Testing a bound from the variance for a Coulomb-plus-quadratic potential in three dimensions

A particle in three dimensions has H = −∇² + V with V = r²/10 + 2/r (ħ²/2m = 1). E₀ is its lowest energy with angular momentum ℓ = 2. Writing ψ = r²Yf(r), with Y a spherical harmonic, makes f a radial function in 7 dimensions, with ∇²f = f″ + 6f′/r and weight r⁶. The state f = φ = e^(−r) has mean energy η and variance σ². Let C = η − σ²/(7/16), which is Temple's formula with the gap above φ in the Coulomb problem whose lowest state is φ. Prove or refute the claim E₀ ≥ C.

Bounds are rounded outwards (lower ones down, upper ones up), and in the proof C is rounded towards E₀. Percentages come from the rounded numbers as printed.

For f = φ = e^(−r), (H + 1)f = (r²/10 + 8/r)φ. Averaging over the normalized φ², ⟨rⁿ⁺¹⟩/⟨rⁿ⟩ = (n + 7)/2, so ⟨1/r²⟩ = 2/15, ⟨1/r⟩ = 1/3, ⟨r⟩ = 7/2, ⟨r²⟩ = 14 and ⟨r⁴⟩ = 315. Then
  (f, (H + 1)f) = ⟨r²/10 + 8/r⟩ = 7/5 + 8/3 = 61/15
  ‖(H + 1)f‖² = ⟨r⁴/100 + 8r/5 + 64/r²⟩ = 63/20 + 28/5 + 128/15 = 1037/60
so η = −1 + 61/15 = 46/15 and σ² = 1037/60 − (61/15)² = 671/900. So C = 46/15 − (671/900)/(7/16) = 2146/1575 < 1.363. Temple's inequality would need a proof that the rest of the spectrum in this sector lies above 46/15 + 7/16 = 841/240.

For real W(r), integrating ‖f′ + Wf‖² by parts gives H = A†A + U, with A = d/dr + W and U = V + div W − W², where div W = W′ + 6W/r (it is enough to treat f that vanish near r = 0). As A†A ≥ 0, E₀ ≥ inf U, and a number lies under U if the difference can be written with no negative term. With W = ar, U = (1/10 − a²)r² + 7a + 2/r, and inf U is largest near a = 0.278. For W = 7r/24,
  div W = 49/24 and W² = 49r²/576
  U = 43r²/2880 + 49/24 + 2/r
  r(U − 111/40) = 43r³/2880 − 11r/15 + 2 = (r − 4)²(43r/2880 + 67/576) + (1/320)(r − 20/3)² ≥ 0
so E₀ ≥ 111/40 = 2.775. That exceeds C, so the claim is true here.

Upper bound. The mean energy of any trial state is at least E₀. The state f = e^(−a²r²/2) has ⟨rⁿ⁺²⟩/⟨rⁿ⟩ = (n + 7)/(2a²) and ⟨r⟩ = 16/(5√π·a), and kinetic energy 7a²/2. So ⟨H⟩ = 7a²/2 + 7/(20a²) + 32a/(15√π), which has a minimum near a = 0.524, and a = 13/25 gives E₀ ≤ 1183/1250 + 875/676 + 416/(375√π) < 2.867.

So 2.775 ≤ E₀ ≤ 2.867, a gap of 6.3% of the height above the bottom of the well (1.47). Numerically (uncertified) E₀ ≈ 2.8623. On the same scale the lower bound misses it by 5.9%, and the upper by 0.32%. C ≈ 1.3625 lies below the numerical E₀ by 102% of that scale. The next level in this sector is near 4.09, against η ≈ 3.07.